Three lower bounds compared for a Coulomb-plus-quartic potential in two dimensions

(a) A particle in two dimensions has H = −∇² + V with V = r⁴ − 1/r (ħ²/2m = 1). E₀ is its lowest energy. Bound E₀ by a solvable potential, by a factorization and by Temple's inequality.
(b) As in (a), with V = 2r⁴ − 1/r.

Bounds are rounded outwards (lower ones down, upper ones up), and energy variances are rounded up. Gaps, percentages and ratios of misses come from the rounded numbers as printed.

(a) The ground state has no node, so work among radial states. Here ∇²ψ = ψ″ + ψ′/r, with weight r.

The Coulomb potential V₀ = −1/r has levels eₙ = −1/(2n + 1)². Since
  V − V₀ = r⁴ ≥ 0
min–max gives E₀ ≥ −1.

For real W(r), integrating ‖ψ′ + Wψ‖² by parts gives H = A†A + U, with A = d/dr + W and U = V + div W − W², where div W = W′ + W/r (it is enough to treat ψ that vanish near r = 0). As A†A ≥ 0, E₀ ≥ inf U, and a number lies under U if the difference can be written with no negative term. With W = kr² + br + a, U = (1 − k²)r⁴ − 2bkr³ − (2ak + b²)r² + (3k − 2ab)r + 2b − a² + (a − 1)/r, and inf U is largest near a = 1.04, b = 0.210 and k = 0.661. For W = 2r²/3 + 13r/60 + 31/30,
  div W = 2r + 13/30 + 31/(30r) and W² = 4r⁴/9 + 13r³/45 + 5129r²/3600 + 403r/900 + 961/900
  U = 5r⁴/9 − 13r³/45 − 5129r²/3600 + 1397r/900 − 571/900 + 1/(30r)
  r(U + 9/40) = 5r⁵/9 − 13r⁴/45 − 5129r³/3600 + 1397r²/900 − 737r/1800 + 1/30 = (r − 1)²[(r − 1/5)²(5r/9 + 343/480) + (95/288)(r − 3/25)²] + r³/144 + r²/90 ≥ 0
so E₀ ≥ −9/40 > −0.23.

Let E₁ be the next level in this sector. The Coulomb potential V₀ = −5/r has levels eₙ = −25/(2n + 1)². Since
  r(V − V₀ − 5) = r⁵ − 5r + 4 = (r − 1)²(r³ + 2r² + 3r + 4) ≥ 0
min–max gives E₁ ≥ −25/9 + 5 = 20/9. If E₁ ≥ ρ, then (H − E₀)(H − ρ) ≥ 0, so a state of mean energy η < ρ and variance σ² gives Temple's bounds η − σ²/(ρ − η) ≤ E₀ ≤ η.

For ψ = (1 + 2r)φ with φ = e^(−3r), Hψ = (2r⁵ + r⁴ − 18r + 7)φ. Averaging over the normalized φ², ⟨rⁿ⁺¹⟩/⟨rⁿ⟩ = (n + 2)/6, so ⟨r⟩ = 1/3, ⟨r²⟩ = 1/6, ⟨r⁴⟩ = 5/54, ⟨r⁵⟩ = 5/54, ⟨r⁶⟩ = 35/324, ⟨r⁸⟩ = 35/162, ⟨r⁹⟩ = 175/486 and ⟨r¹⁰⟩ = 1925/2916. Then
  ‖ψ‖² = ⟨4r² + 4r + 1⟩ = 2/3 + 4/3 + 1 = 3
  (ψ, Hψ) = ⟨4r⁶ + 4r⁵ + r⁴ − 36r² − 4r + 7⟩ = 35/81 + 10/27 + 5/54 − 6 − 4/3 + 7 = 91/162
  ‖Hψ‖² = ⟨4r¹⁰ + 4r⁹ + r⁸ − 72r⁶ − 8r⁵ + 14r⁴ + 324r² − 252r + 49⟩ = 1925/729 + 350/243 + 35/162 − 70/9 − 20/27 + 35/27 + 54 − 84 + 49 = 23437/1458
so η = (91/162)/3 = 91/486 and σ² = (23437/1458)/3 − (91/486)² < 5.33. Thus E₀ ≥ 91/486 − 5.33/(20/9 − 91/486) > −2.44.

So −0.23 ≤ E₀ ≤ 0.19, a gap of 18% of the kinetic energy (2.36). Numerically (uncertified) E₀ ≈ −0.147. On the same scale the lower bounds −1.00, −0.23 and −2.44 miss it by 36%, 3.5% and 97%, and the upper by 14%. Here the factorization comes 0.853/0.083 ≈ 10 times closer than the solvable potential.

(b) The Coulomb potential V₀ = −1/r has levels eₙ = −1/(2n + 1)². Since
  V − V₀ = 2r⁴ ≥ 0
min–max gives E₀ ≥ −1.

With W = br² + a, U = (2 − b²)r⁴ − 2abr² + 3br − a² + (a − 1)/r, and inf U is largest near a = 1.18 and b = 1.22. For W = 19r²/16 + 19/16,
  div W = 57r/16 + 19/(16r) and W² = 361r⁴/256 + 361r²/128 + 361/256
  U = 151r⁴/256 − 361r²/128 + 57r/16 − 361/256 + 3/(16r)
  r(U − 11/1728) = 151r⁵/256 − 361r³/128 + 57r²/16 − 9791r/6912 + 3/16 = (r − 1/3)²[(r − 1)²(151r/256 + 10703/6912) + (169/6912)(r − 31/13)²] + 71r²/864 ≥ 0
so E₀ ≥ 11/1728 > 0.006.

The Coulomb potential V₀ = −5/r has levels eₙ = −25/(2n + 1)². Since
  r(V − V₀ − 45/8) = 2r⁵ − 45r/8 + 4 = r(r − 5/6)²(2r² + 10r/3 + 25/6) + (125/27)(r − 23/25)² + 11/135 ≥ 0
min–max gives E₁ ≥ −25/9 + 45/8 = 205/72 > 11/4.

For ψ = (1 + 2r)φ with φ = e^(−3r), Hψ = (4r⁵ + 2r⁴ − 18r + 7)φ. Averaging over the normalized φ², ⟨rⁿ⁺¹⟩/⟨rⁿ⟩ = (n + 2)/6, so ⟨r⟩ = 1/3, ⟨r²⟩ = 1/6, ⟨r⁴⟩ = 5/54, ⟨r⁵⟩ = 5/54, ⟨r⁶⟩ = 35/324, ⟨r⁸⟩ = 35/162, ⟨r⁹⟩ = 175/486 and ⟨r¹⁰⟩ = 1925/2916. Then
  ‖ψ‖² = ⟨4r² + 4r + 1⟩ = 2/3 + 4/3 + 1 = 3
  (ψ, Hψ) = ⟨8r⁶ + 8r⁵ + 2r⁴ − 36r² − 4r + 7⟩ = 70/81 + 20/27 + 5/27 − 6 − 4/3 + 7 = 118/81
  ‖Hψ‖² = ⟨16r¹⁰ + 16r⁹ + 4r⁸ − 144r⁶ − 16r⁵ + 28r⁴ + 324r² − 252r + 49⟩ = 7700/729 + 1400/243 + 70/81 − 140/9 − 40/27 + 70/27 + 54 − 84 + 49 = 15851/729
so η = (118/81)/3 = 118/243 and σ² = (15851/729)/3 − (118/243)² < 7.02. Thus E₀ ≥ 118/243 − 7.02/(11/4 − 118/243) > −2.62.

So 0.006 ≤ E₀ ≤ 0.49, a gap of 17% of the kinetic energy (2.79). Numerically (uncertified) E₀ ≈ 0.213. On the same scale the lower bounds −1.00, 0.006 and −2.62 miss it by 43%, 7.4% and 102%, and the upper by 9.9%. Here the factorization comes 1.213/0.207 ≈ 5.9 times closer than the solvable potential.